Euler–Rayleigh sums for a finite-range well in two dimensions

A particle in two dimensions has H = p² − λv, with ħ = 1, v = (1 − 2r)² for r < 1 and v = 0 beyond. Enclose the coupling λ₁ above which it has a negative level with angular momentum ℓ = 1. Also bound the next such coupling λ₂ with the same symmetry.

Bounds are rounded outwards (lower ones down, upper ones up). Gaps and percentages come from the rounded numbers as printed.

Writing ψ = re^(iθ)f(r) makes f a radial function in 4 dimensions, with ∇²f = f″ + 3f′/r and weight r³. At zero energy f ∝ 1/r² outside, so f′(1) = −2f(1). The regular solution of −∇²f = λvf is Σ(−λ)ᵏfₖ, with f₀ = 1, and each rⁿ in vfₖ puts rⁿ⁺²/((n + 2)(n + 4)) into fₖ₊₁. With cₖ = fₖ(1) + fₖ′(1)/2, Σ(−λ)ᵏcₖ is entire of order ½ and equals Π(1 − λ/λⱼ). Newton's identities give sₖ = Σλⱼ⁻ᵏ, and sₖ^(−1/k) < λ₁ < sₖ₋₁/sₖ.

Order 1:
  f₁ = r²/8 − 4r³/15 + r⁴/6
  c₁ = 1/4 − 2/3 + 1/2 = 1/12
  s₁ = c₁ = 1/12
so λ₁ ≥ 12.

Order 2:
  f₂ = r⁴/192 − 23r⁵/1050 + 13r⁶/360 − 26r⁷/945 + r⁸/120
  c₂ = 1/64 − 23/300 + 13/90 − 13/105 + 1/24 = 127/100800
  s₂ = c₁s₁ − 2c₂ = 1/144 − 127/50400 = 223/50400
so λ₁ ≥ 15.033 and λ₁ ≤ 18.835.

Order 3:
  f₃ = r⁶/9216 − 359r⁷/529200 + 3643r⁸/2016000 − 223r⁹/85050 + 1987r¹⁰/907200 − 271r¹¹/270270 + r¹²/5040
  c₃ = 1/2304 − 359/117600 + 3643/403200 − 2453/170100 + 1987/151200 − 271/41580 + 1/720 = 3547/419126400
  s₃ = c₁s₂ − c₂s₁ + 3c₃ = 223/604800 − 127/1209600 + 3547/139708800 = 80783/279417600
so λ₁ ≥ 15.1232 and λ₁ ≤ 15.3042.

So 15.1232 ≤ λ₁ ≤ 15.3042, a gap of 1.2% of λ₁ itself. Numerically (uncertified) λ₁ ≈ 15.12801. On the same scale the lower bounds 12.0000, 15.0330 and 15.1232 miss it by 21%, 0.63% and 0.032%, and the upper bounds 18.8350 and 15.3042 by 25% and 1.2%.

Removing the first term from s₂, which works best, gives λ₂ ≥ (223/50400 − 1/15.3042²)^(−1/2) ≥ 80.2, against about 166.4 (uncertified).